Contact wells on a ring

(a) A particle on a ring of length 5 has H = −d²/dx² − Σgᵢδ(x − xᵢ) (ħ²/2m = 1), with g = (2, 1, 3/2, 1) at the points 0, 1, 3, 4. Enclose the lowest energy E₀.
(b) As in (a), with g = (2, 1, 3/2, 2).
(c) As in (a), with g = (2, 1, 3/2, 3).

Bounds are rounded outwards (lower ones down, upper ones up). Gaps and percentages come from the rounded numbers as printed.

(a) At fixed values v on the wells, the least ∫(ψ′² + κ²ψ²) is κv·Mv. A stretch of length L adds coth κL to M's diagonal at both ends and −1/sinh κL between them. So E₀ ≥ −κ² exactly when κM − diag g ≥ 0, and as no off-diagonal entry is positive it is enough that κ(Mv)ᵢ ≥ gᵢvᵢ for one positive v. Rational e^κ makes M rational.

κ = ln 5 gives (coth, 1/sinh) = (13/12, 5/12) for L = 1 and (313/312, 25/312) for L = 2. With v = (1, 1, 1, 1),
  (4/3) ln 5 ≥ 2, as (Mv)₁ = 13/6 − 5/12 − 5/12 = 4/3
  (62/39) ln 5 ≥ 1, as (Mv)₂ = −5/12 + 217/104 − 25/312 = 62/39
  (62/39) ln 5 ≥ 3/2, as (Mv)₃ = −25/312 + 217/104 − 5/12 = 62/39
  (4/3) ln 5 ≥ 1, as (Mv)₄ = −5/12 − 5/12 + 13/6 = 4/3
so E₀ ≥ −ln²5 > −2.591.

κ = ln(7/2) gives (coth, 1/sinh) = (53/45, 28/45) for L = 1 and (2417/2385, 392/2385) for L = 2. With v = (11, 6, 6, 7),
  (802/45) ln(7/2) ≥ 22, as (Mv)₁ = 1166/45 − 56/15 − 196/45 = 802/45
  (2536/477) ln(7/2) ≥ 6, as (Mv)₂ = −308/45 + 3484/265 − 784/795 = 2536/477
  (18616/2385) ln(7/2) ≥ 9, as (Mv)₃ = −784/795 + 3484/265 − 196/45 = 18616/2385
  (266/45) ln(7/2) ≥ 7, as (Mv)₄ = −308/45 − 56/15 + 742/45 = 266/45
so E₀ ≥ −ln²(7/2) > −1.570.

κ = ln(10/3) gives (coth, 1/sinh) = (109/91, 60/91) for L = 1 and (10081/9919, 1800/9919) for L = 2. Then v = (2, 1, 1, 1) has Mv = (316/91, 7082/9919, 1946/1417, 38/91), and κv·Mv = (632/91 + 7082/9919 + 1946/1417 + 38/91) ln(10/3) < 8 + 1 + 3/2 + 1 = Σgv². So E₀ ≤ −ln²(10/3) < −1.449.

So −1.570 ≤ E₀ ≤ −1.449, a gap of 8.1% of |E₀|. Numerically (uncertified) E₀ ≈ −1.4924. On the same scale the lower bounds −2.591 and −1.570 miss it by 74% and 5.2%, and the upper by 2.9%.

(b) κ = ln 5 gives (coth, 1/sinh) = (13/12, 5/12) for L = 1 and (313/312, 25/312) for L = 2. With v = (1, 1, 1, 1),
  (4/3) ln 5 ≥ 2, as (Mv)₁ = 13/6 − 5/12 − 5/12 = 4/3
  (62/39) ln 5 ≥ 1, as (Mv)₂ = −5/12 + 217/104 − 25/312 = 62/39
  (62/39) ln 5 ≥ 3/2, as (Mv)₃ = −25/312 + 217/104 − 5/12 = 62/39
  (4/3) ln 5 ≥ 2, as (Mv)₄ = −5/12 − 5/12 + 13/6 = 4/3
so E₀ ≥ −ln²5 > −2.591.

κ = ln 4 gives (coth, 1/sinh) = (17/15, 8/15) for L = 1 and (257/255, 32/255) for L = 2. With v = (13, 6, 8, 14),
  (94/5) ln 4 ≥ 26, as (Mv)₁ = 442/15 − 16/5 − 112/15 = 94/5
  (1252/255) ln 4 ≥ 6, as (Mv)₂ = −104/15 + 1092/85 − 256/255 = 1252/255
  (2272/255) ln 4 ≥ 12, as (Mv)₃ = −64/85 + 1456/85 − 112/15 = 2272/255
  (308/15) ln 4 ≥ 28, as (Mv)₄ = −104/15 − 64/15 + 476/15 = 308/15
so E₀ ≥ −ln²4 > −1.922.

κ = ln(11/3) gives (coth, 1/sinh) = (65/56, 33/56) for L = 1 and (7361/7280, 1089/7280) for L = 2. Then v = (2, 1, 1, 2) has Mv = (23/8, 3071/3640, 3071/3640, 23/8), and κv·Mv = (23/4 + 3071/3640 + 3071/3640 + 23/4) ln(11/3) < 8 + 1 + 3/2 + 8 = Σgv². So E₀ ≤ −ln²(11/3) < −1.688.

So −1.922 ≤ E₀ ≤ −1.688, a gap of 12% of |E₀|. Numerically (uncertified) E₀ ≈ −1.8791. On the same scale the lower bounds −2.591 and −1.922 miss it by 38% and 2.3%, and the upper by 10%.

(c) κ = ln 8 gives (coth, 1/sinh) = (65/63, 16/63) for L = 1 and (4097/4095, 128/4095) for L = 2. With v = (1, 1, 1, 1),
  (14/9) ln 8 ≥ 2, as (Mv)₁ = 130/63 − 16/63 − 16/63 = 14/9
  (1022/585) ln 8 ≥ 1, as (Mv)₂ = −16/63 + 2774/1365 − 128/4095 = 1022/585
  (1022/585) ln 8 ≥ 3/2, as (Mv)₃ = −128/4095 + 2774/1365 − 16/63 = 1022/585
  (14/9) ln 8 ≥ 3, as (Mv)₄ = −16/63 − 16/63 + 130/63 = 14/9
so E₀ ≥ −ln²8 > −4.33.

κ = ln(11/2) gives (coth, 1/sinh) = (125/117, 44/117) for L = 1 and (14657/14625, 968/14625) for L = 2. With v = (2, 1, 2, 4),
  (280/117) ln(11/2) ≥ 4, as (Mv)₁ = 500/117 − 44/117 − 176/117 = 280/117
  (5782/4875) ln(11/2) ≥ 1, as (Mv)₂ = −88/117 + 10094/4875 − 1936/14625 = 5782/4875
  (964/375) ln(11/2) ≥ 3, as (Mv)₃ = −968/14625 + 20188/4875 − 176/117 = 964/375
  (824/117) ln(11/2) ≥ 12, as (Mv)₄ = −88/117 − 88/117 + 1000/117 = 824/117
so E₀ ≥ −ln²(11/2) > −2.91.

κ = ln 5 gives (coth, 1/sinh) = (13/12, 5/12) for L = 1 and (313/312, 25/312) for L = 2. Then v = (1, 0, 1, 2) has Mv = (4/3, −155/312, 391/312, 7/2), and κv·Mv = (4/3 + 391/312 + 7) ln 5 < 2 + 3/2 + 12 = Σgv². So E₀ ≤ −ln²5 < −2.59.

So −2.91 ≤ E₀ ≤ −2.59, a gap of 12% of |E₀|. Numerically (uncertified) E₀ ≈ −2.720. On the same scale the lower bounds −4.33 and −2.91 miss it by 59% and 7.0%, and the upper by 4.8%.